Anticommutation bounds for the Γ model on a 12-site fragment of the honeycomb lattice

With Pauli matrices X, Y, Z on 12 sites, H is the sum of
−YᵢZⱼ − ZᵢYⱼ on i–j = 5–8, 6–9, 11–12
−XᵢZⱼ − ZᵢXⱼ on i–j = 1–2, 3–4, 5–6, 8–11, 9–12
−XᵢYⱼ − YᵢXⱼ on i–j = 2–5, 3–6, 7–8, 9–10
Bound its lowest eigenvalue E₀.

Bounds, including those on the stars' eigenvalues, are rounded outwards (lower ones down, upper ones up). Percentages come from the printed bounds.

The 24 terms alone give E₀ ≥ −24×1 = −24. If strings P anticommute in pairs, (Σ cP)² = Σ c². Split H into such groups, and add up their minima:
  −Y₅Z₈ − Z₅X₆ − Y₂X₅ ≥ −√3
  −Z₅Y₈ − Z₈X₁₁ − Y₇X₈ ≥ −√3
  −Y₆Z₉ − X₉Z₁₂ − Y₉X₁₀ ≥ −√3
  −Z₆Y₉ − Z₉X₁₂ − X₉Y₁₀ ≥ −√3
  −Y₁₁Z₁₂ − X₈Z₁₁ ≥ −√2
  −X₁Z₂ − X₂Y₅ ≥ −√2
  −X₃Z₄ − Y₃X₆ ≥ −√2
  −Z₃X₄ − X₃Y₆ ≥ −√2
  the 4 terms left, one by one, ≥ −4
So E₀ ≥ −4×√3 − 4×√2 − 4×1 ≥ −16.586.

Halving some terms between two groups does better:
  −Y₅Z₈ − X₈Z₁₁ − X₇Y₈ ≥ −√3
  −0.5Z₅Y₈ − X₅Z₆ − X₂Y₅ ≥ −1.5
  −0.5Z₅Y₈ − 0.5Z₈X₁₁ − Y₇X₈ ≥ −√1.5
  −Y₆Z₉ − X₉Z₁₂ − Y₉X₁₀ ≥ −√3
  −0.5Z₆Y₉ − Z₅X₆ − X₃Y₆ ≥ −1.5
  −0.5Z₆Y₉ − 0.5Z₉X₁₂ − X₉Y₁₀ ≥ −√1.5
  −Y₁₁Z₁₂ − 0.5Z₉X₁₂ ≥ −√1.25
  −Z₁₁Y₁₂ − 0.5Z₈X₁₁ ≥ −√1.25
  −X₁Z₂ − 0.5Y₂X₅ ≥ −√1.25
  −Z₁X₂ − 0.5Y₂X₅ ≥ −√1.25
  −X₃Z₄ − 0.5Y₃X₆ ≥ −√1.25
  −Z₃X₄ − 0.5Y₃X₆ ≥ −√1.25
So E₀ ≥ −2×√3 − 2×1.5 − 2×√1.5 − 6×√1.25 ≥ −15.622.

Or split H into stars, each with half of each of one site's bonds. Their lowest eigenvalues are at least −1 for {1,4,7,10}, −1.367 for {2,3,11,12} and −1.708 for {5,6,8,9}, so E₀ ≥ −16.3.

From above, take a stabilizer state with Y₁₁Z₁₂ = Z₁₁Y₁₂ = X₁Z₂ = Z₁X₂ = X₃Z₄ = Z₃X₄ = X₅Z₆ = Z₅X₆ = X₇Y₈ = Y₇X₈ = X₉Y₁₀ = Y₉X₁₀ = +1. The other 12 terms average 0, as each anticommutes with one of these (Y₅Z₈ with X₅Z₆, Z₅Y₈ with X₅Z₆, Y₆Z₉ with X₅Z₆, Z₆Y₉ with Z₅X₆, X₈Z₁₁ with Y₁₁Z₁₂, Z₈X₁₁ with Y₁₁Z₁₂, X₉Z₁₂ with Z₁₁Y₁₂, Z₉X₁₂ with Y₁₁Z₁₂, …). So E₀ ≤ −12×1 = −12.

A Lanczos vector on 4096 states certifies E₀ ≤ −14.21804. Relative to that upper bound, the groups are 9.9% off, the stars 15% and the stabilizer state 16%. A moment bound minimizes ⟨H⟩ requiring only ⟨O†O⟩ ≥ 0, for O in the span of 1 and:
  the 36 single Paulis (102 moments after symmetry): no gain over −24
  the 24 terms, knowing only which anticommute (Lovász): E₀ ≥ −15.446, 8.6% off
  the terms, with their true products (132 moments): E₀ ≥ −15.446, 8.6% off
  + all strings on a site or bond (642 moments, 0.3 s): E₀ ≥ −14.544, 2.3% off
  + products of touching terms (1174 moments, 1 s): E₀ ≥ −14.331, 0.79% off
  + products of any two terms (3894 moments, 37 s): E₀ ≥ −14.237, 0.13% off

Uncertified means of each type of term:
term | Lovász | last relaxation | a ground state
YZ | 0.605 | 0.492 | 0.489
ZY | 0.605 | 0.546 | 0.545
XZ | 0.683 | 0.671 | 0.672
ZX | 0.683 | 0.621 | 0.621
XY | 0.624 | 0.598 | 0.596
YX | 0.624 | 0.566 | 0.566